²¹O in the d5/2–s1/2–d3/2 shell model with a Gaussian force, spin 11/2

²¹O is modelled as five neutrons outside an inert ¹⁶O core, in the finite basis of the orbits 0d5/2, 1s1/2 and 0d3/2 at ε = 0, 0.9 and 5.1 MeV. They interact only through the force v exp(−r₁₂²/(0.8 b)²), for oscillator orbitals of length b, with v = −32 MeV in spin singlets and −8 MeV in triplets. Bound E, the lowest of the 8 levels with spin I = 11/2.

Bounds are rounded outwards (lower ones down, upper ones up). Gaps come from the printed numbers, and each set of other percentages is rounded to sum to 100%, counting any unlisted rest.

Diagonal elements of the interaction V, in MeV:
d5/2–d5/2, J = 0, 2, 4: −1.98, −0.71, −0.40
d5/2–s1/2, J = 2, 3: −0.90, −0.17
d5/2–d3/2, J = 1…4: −0.29, −0.46, −0.12, −1.22
s1/2–s1/2, J = 0: −1.65
s1/2–d3/2, J = 1, 2: −0.17, −0.66
d3/2–d3/2, J = 0, 2: −1.42, −0.43
Between J = 0 pairs in d5/2, s1/2, d3/2, V ≈ [−1.98, −0.61, −1.38; −0.61, −1.65, −0.49; −1.38, −0.49, −1.42].

Average over all determinants of (d5/2)⁵. Pair counts times means of the unrounded V are 10·(−0.606) for d5/2–d5/2. With Σε = 0, this centroid, taken without regard to spin, is −6.06.

H is the sum over 10 pairs of V + (ε₁ + ε₂)/4, whose lowest eigenvalues are at least −2.848 (J = 0), −1.498 (J = 2), −0.883 (J = 0) and −0.764 (J = 4). So E ≥ 10·(−2.848) ≥ −28.48. By Sasaki's bound one pair state holds at most (5 − 1)/2 = 2 pairs, so filling the multiplets gives E ≥ 2·(−2.848) + 8·(−1.498) ≥ −17.68.

Minimizing ⟨H⟩ over two-body density matrices that obey necessary conditions gives a lower bound. Coupled to good angular momentum, the matrix has 30 entries, with ⟨I²⟩ = 143/4 (which fixes the spin only on average). D, Q and G require ⟨O†O⟩ ≥ 0 for O = aa, a†a† and a†a, and T1 and T2 require ⟨O†O + OO†⟩ ≥ 0 for a†a†a† and a†a†a, in blocks labelled by the rank of O. Where a row's optimum clearly violates a block not yet imposed, one is named.
conditions | blocks, largest size | E ≥ | gap | violated eigenvalue | time
D | 5, 5 | −13.62 | 350% | G(1): −1.3 | 20 ms
DQ | 10, 5 | −13.62 | 350% | G(1): −1.4 | 30 ms
DG | 11, 8 | −4.67 | 90% | Q(0): −0.19 | 40 ms
DQG | 16, 8 | −4.22 | 77% | T2(1/2): −0.41 | 50 ms
+T1 | 22, 10 | −3.07 | 44% | T2(1/2): −0.099 | 60 ms
+T2 | 29, 32 | −2.60 | 30% | – | 0.2 s
From above, diagonalization (11 states, 8 ms) gives −1.56. So −2.60 ≤ E ≤ −1.56 MeV, with the lower bound from the +T2 row, whose own certificate isn't printed. Gaps to that upper bound are shares of 3.45 MeV, the depth of V's lowest eigenvalue.

In the trial state, the DQG certificate's squares make up its gap of 2.66 MeV (G 54%, Q 24%, D 22%). Of its 6 G blocks, these matter most. Listed, from unrounded values, are the lowest eigenvalue at the DQ optimum, the MeV lost if the block is dropped, its squares' value in the trial state, and the main transitions in its leading square.
block | eigenvalue | loss | value | transitions
(1) | −1.44 | 4.7 | 0.59 | 79% d3/2→d5/2, 14% d3/2→d3/2, 4% s1/2→s1/2
(2) | −0.41 | 0.28 | 0.43 | 72% d3/2→d5/2, 12% d3/2→s1/2, 11% d5/2→d5/2
(3) | −0.52 | 0.044 | 0.41 | 58% d5/2→d5/2, 34% d3/2→d5/2

The orbits' occupations (uncertified), and the number of pairs in the fullest J = 0 state:
optimum | d5/2 | s1/2 | d3/2 | pairs
DQ | 3.00 | 0.96 | 1.04 | 3.58
DQG | 3.12 | 1.51 | 0.37 | 0.86
+T1 | 3.24 | 1.23 | 0.54 | 0.58
+T2 | 3.36 | 1.14 | 0.51 | 0.17
diagonalization | 3.87 | 0.11 | 1.02 | 0.37

The lowest level of each of these spins, with the same H, has these two lower bounds and upper bound:
I | DQG | +T2 | E ≤
1/2 | −7.73 | −7.64 | −6.44
3/2 | −7.54 | −7.41 | −5.83
5/2 | −7.20 | −6.98 | −6.63
7/2 | −6.61 | −6.17 | −5.30
9/2 | −5.63 | −4.78 | −4.48
11/2 | −4.22 | −2.60 | −1.56
13/2 | −2.13 | 0.30 | 0.32
These figures can't order I = 1/2 or 3/2 against I = 5/2. Above the I = 5/2 level, I = 7/2 lies at 0.46 to 1.68, I = 9/2 lies at 1.85 to 2.50 and I = 11/2 lies at 4.03 to 5.42 MeV, and I = 13/2 lies above it too. A mixture of the I = 9/2 and 13/2 trial states has the same ⟨I²⟩ as I = 11/2 and an energy of at most −2.28, so no further positivity condition could lift that spin's bound above that energy.